Delsarte–Yudin and Cohn–Woo three-point bounds for 18 particles on the sphere S² with the Riesz repulsion 1/√r

N = 18 classical particles lie on the unit sphere in ℝ³, and r is the chord between two. The energy E sums 1/√r over all 153 pairs, and E₀ is its minimum.

Bounds are rounded outwards (lower ones down, upper ones up). The percentages that pairs and triples leave or close come from the printed bounds.

With t = x·y = 1 − r²/2, a pair has f(t) = 1/(2 − 2t)^(1/4). The zonal polynomials of S² are P₁ = t, P₂ = (3t² − 1)/2, P₃ = (5t³ − 3t)/2, P₄ = (35t⁴ − 30t² + 3)/8, P₅ = (63t⁵ − 70t³ + 15t)/8, P₆ = (231t⁶ − 315t⁴ + 105t² − 5)/16, P₇ = (429t⁷ − 693t⁵ + 315t³ − 35t)/16, … By the addition theorem, each structure factor S_k = 1 + (1/9) Σ_pairs P_k(t) is a sum of squares. For h = Σ c_k P_k,
E = 162 c₀ − 9 h(1) + Σ_pairs (f − h) + 9 Σ_(k≥1) c_k S_k,
so E₀ ≥ 162 c₀ − 9 h(1) if h ≤ f and c₁, c₂, … ≥ 0.

Where should h touch f? The uniform moments are ⟨t^j⟩ = 0, 1/3, 0, 1/5, 0, 1/7, 0, … If S₁ to S_m vanished, a particle's 17 partners would have Σ t^j = 18⟨t^j⟩ − 1 = −1, 5, −1, 13/5, −1, 11/7, −1, … up to j = m. Rule m, the Gauss or Radau quadrature for these sums, puts w partners at each root t of a polynomial. As f's derivatives are nonnegative, its Hermite interpolant there is an h ≤ f. Each has c_k ≥ 0, and proves E₀ ≥ 9 Σ w f. The last column is the rule's own 1 + Σ w P_(m+1)(t), which no real configuration can make negative. All entries are calculated from the unrounded t and w.
m | polynomial | t (w) | f(t) | lower bound | S_(m+1)
1 | 17t + 1 | −1/17 (17) | 0.8290 | 126.83 | −7.4
2 | (t + 1)(4t − 1) | −1 (4.2), 1/4 (12.8) | 0.7071, 0.9036 | 130.82 | −7.5
3 | 7t² + t − 2 | −0.611 (8.3), 0.468 (8.7) | 0.7464, 0.9845 | 132.84 | −4.5
4 | (t + 1)(5t² − t − 1) | −1 (1.8), −0.358 (8.39), 0.558 (6.81) | 0.7071, 0.7789, 1.031 | 133.499 | −3.8
5 | 15t³ + 5t² − 7t − 1 | −0.809 (4.26), −0.135 (7.15), 0.610 (5.59) | 0.7251, 0.8147, 1.064 | 133.7701 | −1.3
6 | (t + 1)(35t³ + 5t² − 15t − 1) | −1 (0.75), −0.698 (4.46), −0.066 (6.48), 0.621 (5.3) | 0.7071, 0.7366, 0.8276, 1.072 | 133.8097 | 2.1
At m = 7, 35t⁴ + 70t³ − 30t − 3 has a root outside (−1, 1). Rule 6 has S₈ = 6.0, S₉ = −1.8, S₁₀ = −0.20, S₁₁ = 0.53, S₁₂ = 0.90. Imposing S_k ≥ 0 up to k = 22 gives 133.8191.

For an explicit h of degree 6, round the nodes to −1, −0.7, −0.7, −0.1, −0.1, 0.6, 0.6 (doubled where h is tangent). Calculated unrounded and shown to 6 decimals, f's divided differences are
order 0: 0.707107, 0.736428, 0.736428, 0.821097, 0.821097, 1.057371, 1.057371
order 1: 0.097737, 0.108298, 0.141115, 0.186613, 0.337535, 0.660857
order 2: 0.035203, 0.054694, 0.07583, 0.215603, 0.461889
order 3: 0.021656, 0.035227, 0.107517, 0.351836
order 4: 0.015079, 0.055608, 0.187938
order 5: 0.025331, 0.101792
order 6: 0.047789
h = 0.707107 + 0.097737(t + 1) + 0.035203(t + 1)(t + 0.7) + 0.021656(t + 1)(t + 0.7)² + 0.015079(t + 1)(t + 0.7)²(t + 0.1) + 0.025331(t + 1)(t + 0.7)²(t + 0.1)² + 0.047789(t + 1)(t + 0.7)²(t + 0.1)²(t − 0.6)
= 0.84082 + 0.208595t + 0.121901t² + 0.094025t³ + 0.120125t⁴ + 0.120908t⁵ + 0.047789t⁶
= 0.912306 + 0.316828 P₁ + 0.172667 P₂ + 0.091347 P₃ + 0.042352 P₄ + 0.015353 P₅ + 0.00331 P₆.
Here f − h = (t + 1)(t + 0.7)²(t + 0.1)²(t − 0.6)² f⁽⁷⁾(ξ)/5040 ≥ 0, h(1) = 1.55416 and E₀ ≥ 133.806.

Could real particles follow rule 6? Call its shells A, B, C, D. The polynomials ℓ_a = Σ ℓ_ak P_k that are 1 on shell a and 0 on the others are −0.0417 − 0.375 P₁ − 0.2083 P₂ − 0.875 P₃, 0.4262 + 0.0151 P₁ + 1.1775 P₂ + 1.5886 P₃, 0.184 − 0.5997 P₁ − 1.7695 P₂ − 0.9858 P₃, 0.4315 + 0.9596 P₁ + 0.8003 P₂ + 0.2722 P₃. Sums of their products would be uniform averages, so a pair in shell c, at t, would carry 18 Σ ℓ_ak ℓ_bk P_k(t)/n_k − ℓ_a(1)δ_bc − ℓ_b(1)δ_ac triangles with the other sides a and b, where n_k = 1, 3, 5, 7 counts harmonics. The table uses the unrounded t and ℓ, and takes each triangle on one of its sides.
ab on c | Gram determinant | count
AA on A | −4 | 0.375
AB on A | −2.884 | −0.802
AC on A | −1.136 | 0.793
AD on A | −0.144 | −0.616
BB on A | −1.95 | 1.771
BC on A | −0.584 | −2.008
BD on A | −0.006 | 5.504
CC on A | −0.017 | 7.225
CD on A | −0.308 | 0.473
DD on A | −1.543 | −0.058
BB on B | −1.143 | −0.717
BC on B | −0.043 | 2.096
BD on B | 0.245 | 1.788
CC on B | 0.498 | 2.199
CD on B | 0.18 | 2.526
DD on B | −0.798 | 0.064
CC on C | 0.986 | 1.492
CD on C | 0.611 | 1.641
DD on C | 0.173 | 1.868
DD on D | 0.322 | 1.974
The count is negative for AB on A, AD on A, BC on A, DD on A and BB on B. The count is positive, although a negative determinant forbids the triangle, for AA on A, AC on A, BB on A, BD on A, CC on A, CD on A, BC on B and DD on B.

For three distinct particles x, y, z let u = x·y, v = x·z, p = y·z − uv and q = (1 − u²)(1 − v²). The zonal polynomials of the azimuths about x become Q₀ = 1, Q₁ = p, Q₂ = 2p² − q, Q₃ = 4p³ − 3pq, Q₄ = 8p⁴ − 8p²q + q², Q₅ = 16p⁵ − 20p³q + 5pq², … Averaged over triples, M_k[i, j] = 16⟨u^i v^j Q_k⟩ + ⟨u^(i+j) (1 − u²)^k⟩ is positive semidefinite, by the same addition theorem, and the Gram determinant requires q ≥ p². A semidefinite program adds this up to total degree D, and interval arithmetic verifies its bound.
D | moments | nearest shells t (w) with w > 0.06, uncertified | lower bound | seconds
12 | 101 | …, −0.3 (0.4), −0.2 (3.1), 0.04 (3.6), 0.58 (0.4), 0.63 (4.7) | 133.8205 | 0.7
14 | 146 | …, −0.24 (2.9), 0.003 (3.9), 0.31 (0.3), 0.6 (3.5), 0.66 (1.7) | 133.8304 | 2.7
16 | 203 | …, −0.21 (3.3), 0.04 (3.3), 0.48 (0.7), 0.63 (4.1), 0.69 (0.5) | 133.8370 | 8.2

The best of 1000 numerical descents has, numerically, the point group D4d, 3 kinds of site (8 + 8 + 2) and the Delaunay coordinations 4 (×2), 5 (×8), 6 (×8), with t from −1 to 0.675. Its verified energy gives 133.8370 ≤ E₀ ≤ 133.8505. Random positions average 144.25, so the correlation energy (the amount that the upper bound saves) is 10.40. Pairs alone leave 0.30% of the correlation energy. Triples close 4.5% of that at D = 12, 36.0% at D = 14 and 57.0% at D = 16, leaving 0.13%.

At D = 14 the gain over pairs (uncertified) falls to 93% without q ≥ p², 94% without M₀, under 1% without M₁, 28% without M₂, 28% without M₃, 91% without M₄ and 90% without M₅. These tests don't cover the other constraints. At D = 16, S₁ to S₁₀ are 0, 0.00072, 0, 0.0020, 0, 0.045, 3.1, 3.0, 0.44, 0 in the relaxed optimum (where 0 means under 10⁻⁴) and 0, 2.9×10⁻⁵, 0, 0.0089, 0.0024, 0.064, 3.5, 2.2, 0.56, 0.66 in the trial. On the trial, the certificate's slack comes from penalized triangles (64%), the S_k (16%), M₁ (8%) and smaller terms (12%). No pair's slack can exceed the gap, so interval bounds on it show that a ground state has every r ≥ 0.44.